Stability against breakup of charges (+5, −1, −1, −1, −2) of masses (10, 10, 2, 2, 1) in a plane

Five point charges move in a continuous plane, with H = Σ pᵢ²/2mᵢ + Σᵢ<ⱼ qᵢqⱼ/rᵢⱼ and ħ = 1. Particles 1 to 5 have charges +5, −1, −1, −1, −2 and masses 10, 10, 2, 2, 1. E is the bottom of the spectrum, at zero total momentum, with identical particles symmetric in space. Labels such as 12 name groups of particles. Is there a bound state, and by how much?

All bounds are rounded outwards (lower ones down, upper ones up). Percentages come from the printed numbers and, except the first trial function's, are rounded down.

By the HVZ theorem the continuum starts at the lowest breakup into two fragments. A trial energy proves binding only against lower bounds on those. A fragment with no attraction counts as 0, and a pair with attraction −g/r and ν = 1/mᵢ + 1/mⱼ has −2g²/ν. Triples are bounded below by a verified local energy (Barta) or by their pairs, and quadruples by a splitting into triples. Upper bounds come from Gaussians or from their own breakups. Rounded outwards:
12: g = 5, ν = 0.2, energy −250
13, 14: g = 5, ν = 0.6, energy [−83.34, −83.33]
15: g = 10, ν = 1.1, energy [−181.82, −181.81]
123, 124: [−310.04, −309.12], at least 23% below its pair 12
125: [−377.67, −376.50], at least 50% below its pair 12
134: [−148.50, −148.22], at least 77% below its pair 13
135, 145: [−227.94, −227.25], at least 24% below its pair 15
1234: [−354.74, −352.03]
1235, 1245: [−407.42, −403.31]
1345: [−261.21, −258.43]

The breakups, up to symmetry, are:
fragments | their charges | energy
1235 + 4 | +1, −1 | [−407.42, −403.31]
125 + 34 | +2, −2 | [−377.67, −376.50]
1234 + 5 | +2, −2 | [−354.74, −352.03]
123 + 45 | +3, −3 | [−310.04, −309.12]
1345 + 2 | +1, −1 | [−261.21, −258.43]
345 + 12 | −4, +4 | −250
135 + 24 | +2, −2 | [−227.94, −227.25]
234 + 15 | −3, +3 | [−181.82, −181.81]
134 + 25 | +3, −3 | [−148.50, −148.22]
235 + 14 | −4, +4 | [−83.34, −83.33]
2345 + 1 | −5, +5 | 0
The lowest is 1235 + 4. If the lowest breakup has oppositely charged fragments, their 1/r tail binds them. Here every breakup is of that type. So the system is bound whatever a trial function gives.

A first trial function is exp(−Σ aᵢⱼrᵢⱼ²), with a₁₂ = 960, a₁₃ = a₁₄ = 24, a₁₅ = 78 and the rest zero. Its kinetic energy is Σaν ≈ (960 × 0.2 + 2 × 24 × 0.6 + 78 × 1.1) ≈ 307. Each ⟨1/r⟩ is √(2π/Ω), where Ω is the pair's resistance in a network of conductances aᵢⱼ: Ω₁₂ = 0.001042, Ω₁₃ = Ω₁₄ = 0.04167, Ω₁₅ = 0.01282, Ω₂₃ = Ω₂₄ = 0.04271, Ω₂₅ = 0.01386, Ω₃₄ = 0.08333, Ω₃₅ = Ω₄₅ = 0.05449. The potential energy is −5 × 77.65 − 10 × 12.28 − 10 × 22.14 + 2 × 12.13 + 2 × 21.29 + 8.683 + 4 × 10.74 ≈ −614. The total, about −307, is 25% short of −407.42.

Sums of such Gaussians, symmetrized and with every aᵢⱼ locally optimized as a random search adds terms, under a growing cap on their widths, give in ball arithmetic the upper bounds U. Margins are relative, and rounded down.
Gaussians | U | margin below −407.42 | below −403.31 (no proof) | seconds
1 | −318 | −22.0% | −21.2% | 0.02
4 | −389 | −4.53% | −3.55% | 0.08
12 | −412 | 1.12% | 2.15% | 0.5
35 | −417.54 | 2.48% | 3.52% | 1.6
100 | −418.54 | 2.72% | 3.77% | 5.4
300 | −418.68 | 2.76% | 3.81% | 32

U first passes −407.42 with 12 Gaussians. The system is bound, by at least 11.2. A separate splitting of H into triples gives E ≥ −427.9, so the binding energy is at most 24.6.

In the last trial state (⟨1/r⟩ is rounded so as to raise the energy, and ⟨r⟩ is uncertified):
pairs | qᵢqⱼ | ⟨1/r⟩ | ⟨r⟩ | ⟨r⟩ of the pair alone
12 | −5 | 97.792 | 0.0207 | 0.0200
13, 14 | −5 | 21.759 | 0.103 | 0.0600
15 | −10 | 28.132 | 0.0755 | 0.0550
23, 24 | +1 | 19.603 | 0.105 | –
25 | +2 | 24.219 | 0.0783 | –
34 | +1 | 11.405 | 0.155 | –
35, 45 | +2 | 12.865 | 0.136 | –